Handy–Bessis bounds for the well x⁶ − x⁵ + 0.5x

A particle on the whole line has H = p² + V, with V = x⁶ − x⁵ + 0.5x and ħ = 2m = 1. Bound the lowest level, E₀.

Bounds, including derived ones, are rounded outwards (lower ones down, upper ones up). Widths come from the printed numbers.

The lowest state has no node, so μₜ = ∫xᵗψ dx are the moments of a positive measure. For a test function h, (H − E)h = R with
  R = −h″ + (x⁶ − x⁵ + 0.5x − E)h.
At E = E₀, ∫Rψ dx = 0. Taking h = xᵗ gives
  μₜ₊₆ − μₜ₊₅ + 0.5μₜ₊₁ − Eμₜ − t(t − 1)μₜ₋₂ = 0
With μ₀ = 1, in terms of E, μ₁, μ₂, μ₃, μ₄ and μ₅,
  μ₆ = E − 0.5μ₁ + μ₅
  μ₇ = E − 0.5μ₁ + Eμ₁ − 0.5μ₂ + μ₅
  μ₈ = 2 + E − 0.5μ₁ + Eμ₁ − 0.5μ₂ + Eμ₂ − 0.5μ₃ + μ₅
  μ₉ = 2 + E + 5.5μ₁ + Eμ₁ − 0.5μ₂ + Eμ₂ − 0.5μ₃ + Eμ₃ − 0.5μ₄ + μ₅

Their Hankel matrix must be positive. For instance,
  μ₄μ₆ − μ₅² = Eμ₄ − 0.5μ₁μ₄ + μ₄μ₅ − μ₅² ≥ 0
  μ₆μ₈ − μ₇² = 2E − μ₁ − E²μ₁ + 0.5Eμ₂ + E²μ₂ − 0.5Eμ₃ + 2μ₅ + 0.5Eμ₁² − E²μ₁² − 0.25μ₁μ₂ + 0.5Eμ₁μ₂ + 0.25μ₁μ₃ − Eμ₁μ₅ − 0.25μ₂² + 0.5μ₂μ₅ + Eμ₂μ₅ − 0.5μ₃μ₅ ≥ 0
Where that fails, some h has R > 0, which the integral above forbids at E₀. At E = 0.5,
  h = x⁴ − 8x² + 19
  h″ = 12x² − 16
  R = x¹⁰ − x⁹ − 8x⁸ + 8x⁷ + 19x⁶ − 18.5x⁵ − 0.5x⁴ − 4x³ − 8x² + 9.5x + 6.5
R is positive, with minimum 0.69 at x ≈ −0.586. As h > 0 too, the local energy E + R/h exceeds E, and E₀ > 0.5 (Barta).
At E = 1.5,
  h = x⁶ − 15x⁴ + 3x³ + 80x² − 20x − 114
  h″ = 30x⁴ − 180x² + 18x + 160
  R = x¹² − x¹¹ − 15x¹⁰ + 18x⁹ + 77x⁸ − 99.5x⁷ − 95.5x⁶ + 106.5x⁵ − 6x⁴ + 35.5x³ + 50x² − 45x + 11
R is positive, with minimum 3.0 at x ≈ 0.319. Here h changes sign at x ≈ −1.28 and 1.75. Kept only where h < 0, so that hR < 0, the test function is a trial state of energy below E, so E₀ < 1.5.
The table has the best bounds found as more moments are used, each with an exactly checked h. Diagonalization guides the search for E. The interval's width is relative to the first excitation energy, E₁ − E₀ ≈ 2.97.

moments up to | matrix size | E₀ | width | seconds
x⁶ | 4 | ≥ −0.3 | — | 0.02
x⁸ | 5 | ≥ −0.3 | — | 0.02
x¹⁰ | 6 | ≥ 0.70 | — | 0.03
x¹² | 7 | [0.96, 1.41] | 0.15 | 0.05
x¹⁴ | 8 | [0.96, 1.141] | 0.061 | 0.05
x¹⁶ | 9 | [1.03, 1.141] | 0.037 | 0.06
x²⁰ | 11 | [1.078, 1.0971] | 0.0064 | 0.09
x²⁴ | 13 | [1.0934, 1.0965] | 0.0010 | 0.1
x²⁸ | 15 | [1.09374, 1.09416] | 1.4×10⁻⁴ | 0.2
x³² | 17 | [1.093971, 1.094015] | 1.5×10⁻⁵ | 0.3
x⁴⁰ | 21 | [1.0940007, 1.09400200] | 4.4×10⁻⁷ | 0.5

Any positive factor may multiply both the measure and the test function, which changes the recursion. With moments up to x¹⁴, and factors scaled to the diagonalized state's size:

factor | E₀ | width
exp(−0.3x²) | [1.02, 1.19] | 0.057
exp(−0.8x²) | [1.069, 1.20] | 0.044
exp(−2x²) | [1.048, 1.21] | 0.055
exp(−0.2x⁴) | [1.064, 1.18] | 0.039
exp(−0.4x⁴) | ≤ 1.19 | —
exp(−x⁴) | ≤ 1.29 | —

With the factor exp(−0.2x⁴),
  R = −h″ + 1.6x³h′ + (0.36x⁶ − x⁵ + 2.4x² + 0.5x − E)h
  0.36μₜ₊₆ − μₜ₊₅ + 0.8(2t + 3)μₜ₊₂ + 0.5μₜ₊₁ − Eμₜ − t(t − 1)μₜ₋₂ = 0
At E = 1.05,
  h = x⁸ − 7x⁶ − 2x⁵ + 26x⁴ + 10x³ − 64x² + 4x + 121.4
  h′ = 8x⁷ − 42x⁵ − 10x⁴ + 104x³ + 30x² − 128x + 4
  h″ = 56x⁶ − 210x⁴ − 40x³ + 312x² + 60x − 128
  R = 0.36x¹⁴ − x¹³ − 2.52x¹² + 6.28x¹¹ + 26.56x¹⁰ − 21.9x⁹ − 118.09x⁸ + 41.14x⁷ + 218.854x⁶ − 34.3x⁵ − 170.7x⁴ + 13.5x³ + 48.56x² − 3.5x + 0.53
R is positive, with minimum 0.47 at x ≈ 0.0358. Also h > 0, so E₀ > 1.05.
At E = 1.2,
  h = x⁶ + 0.6x⁵ − 6x⁴ − 2.6x³ + 18x² − x − 33.3
  h′ = 6x⁵ + 3x⁴ − 24x³ − 7.8x² + 36x − 1
  h″ = 30x⁴ + 12x³ − 72x² − 15.6x + 36
  R = 0.36x¹² − 0.784x¹¹ − 2.76x¹⁰ + 5.064x⁹ + 21.08x⁸ − 11.62x⁷ − 64.688x⁶ + 10.86x⁵ + 76.7x⁴ − 3.88x³ − 30.02x² + 0.15x + 3.96
R is positive, with minimum 0.10 at x ≈ 0.541. Here h changes sign at x ≈ −1.75 and 1.96, so E₀ < 1.2.

moments up to | E₀ with this factor | width | seconds
x⁶ | ≥ −0.1 | — | 0.02
x⁸ | [−0.1, 2.2] | 0.77 | 0.03
x¹⁰ | [0.86, 2.1] | 0.42 | 0.04
x¹² | [0.88, 1.19] | 0.10 | 0.05
x¹⁴ | [1.064, 1.18] | 0.039 | 0.06
x¹⁶ | [1.065, 1.104] | 0.013 | 0.07
x²⁰ | [1.0911, 1.0950] | 0.0013 | 0.1
x²⁴ | [1.09374, 1.09409] | 1.2×10⁻⁴ | 0.2
x²⁸ | [1.093979, 1.094009] | 1.0×10⁻⁵ | 0.2
x³² | [1.0939997, 1.0940022] | 8.4×10⁻⁷ | 0.3
x⁴⁰ | [1.09400157, 1.09400160] | 1.0×10⁻⁸ | 0.5

E₀ is concave in the coefficient of x⁵ in V, with slope ⟨x⁵⟩. The same method gives E₀ ≥ 1.0750152 at −1.1 and E₀ ≥ 1.1087569 at −0.9. The chords to E₀ ≤ 1.09400160 at −1 put ⟨x⁵⟩ in [0.147, 0.190], and diagonalization gives 0.167.

Perturbation theory about the oscillator 2.56x², whose lowest state is exp(−0.8x²), multiplies that state by 1 + h₁ + h₂ + …, with
  h₁ = (10800x + 21027x² + 16000x³ − 15000x⁴ + 7680x⁵ − 6400x⁶)/122880
Its partial sums, of the terms as rounded, compare with the best bounds on E₀ as follows.

order | energy term | sum | (sum − nearer bound)/(E₁ − E₀)
0 and 1 | 25759/20480 ≈ 1.258 | 1.258 | 0.055
2 | ≈ −0.830 | 0.428 | −0.22
3 | ≈ 7.833 | 8.261 | 2.4
4 | ≈ −134.906 | −126.645 | −43

Let E* be the lowest level for V = x⁶ − x⁵ + 0.25x. With test functions exp(−0.2x⁴) h,
  R = −h″ + 1.6x³h′ + (0.36x⁶ − x⁵ + 2.4x² + 0.25x − E)h
  0.36μₜ₊₆ − μₜ₊₅ + 0.8(2t + 3)μₜ₊₂ + 0.25μₜ₊₁ − Eμₜ − t(t − 1)μₜ₋₂ = 0
  μ₆ = (100E − 25μ₁ − 240μ₂ + 100μ₅)/36
  μ₇ = (2500E − 625μ₁ + 900Eμ₁ − 6225μ₂ − 3600μ₃ + 2500μ₅)/324
  μ₈ = (16200 + 62500E − 15625μ₁ + 22500Eμ₁ − 155625μ₂ + 8100Eμ₂ − 92025μ₃ − 45360μ₄ + 62500μ₅)/2916
At E = 0.8,
  h = x⁴ − 4x² + 1.7x + 9.8
  h′ = 4x³ − 8x + 1.7
  h″ = 12x² − 8
  R = 0.36x¹⁰ − x⁹ − 1.44x⁸ + 4.612x⁷ + 10.628x⁶ − 9.55x⁵ − 23.2x⁴ + 5.8x³ + 15.145x² + 1.09x + 0.16
R is positive, with minimum 0.14 at x ≈ −0.0369. Also h > 0, so E* > 0.8.
At E = 1.2,
  h = x⁶ − 6x⁴ − 0.7x³ + 17x² − 3x − 30
  h′ = 6x⁵ − 24x³ − 2.1x² + 34x − 3
  h″ = 30x⁴ − 72x² − 4.2x + 34
  R = 0.36x¹² − x¹¹ − 2.16x¹⁰ + 5.748x⁹ + 18.82x⁸ − 17.83x⁷ − 61.8x⁶ + 23.46x⁵ + 72.225x⁴ − 6.91x³ − 21.15x² + 0.3x + 2
R is positive, with minimum 0.066 at x ≈ 0.437. Here h changes sign at x ≈ −1.65 and 2.08, so E* < 1.2.
Moments up to x⁴⁰ put E* in [1.06474603, 1.06474606], and E* − E₀ in [−0.02925557, −0.02925551].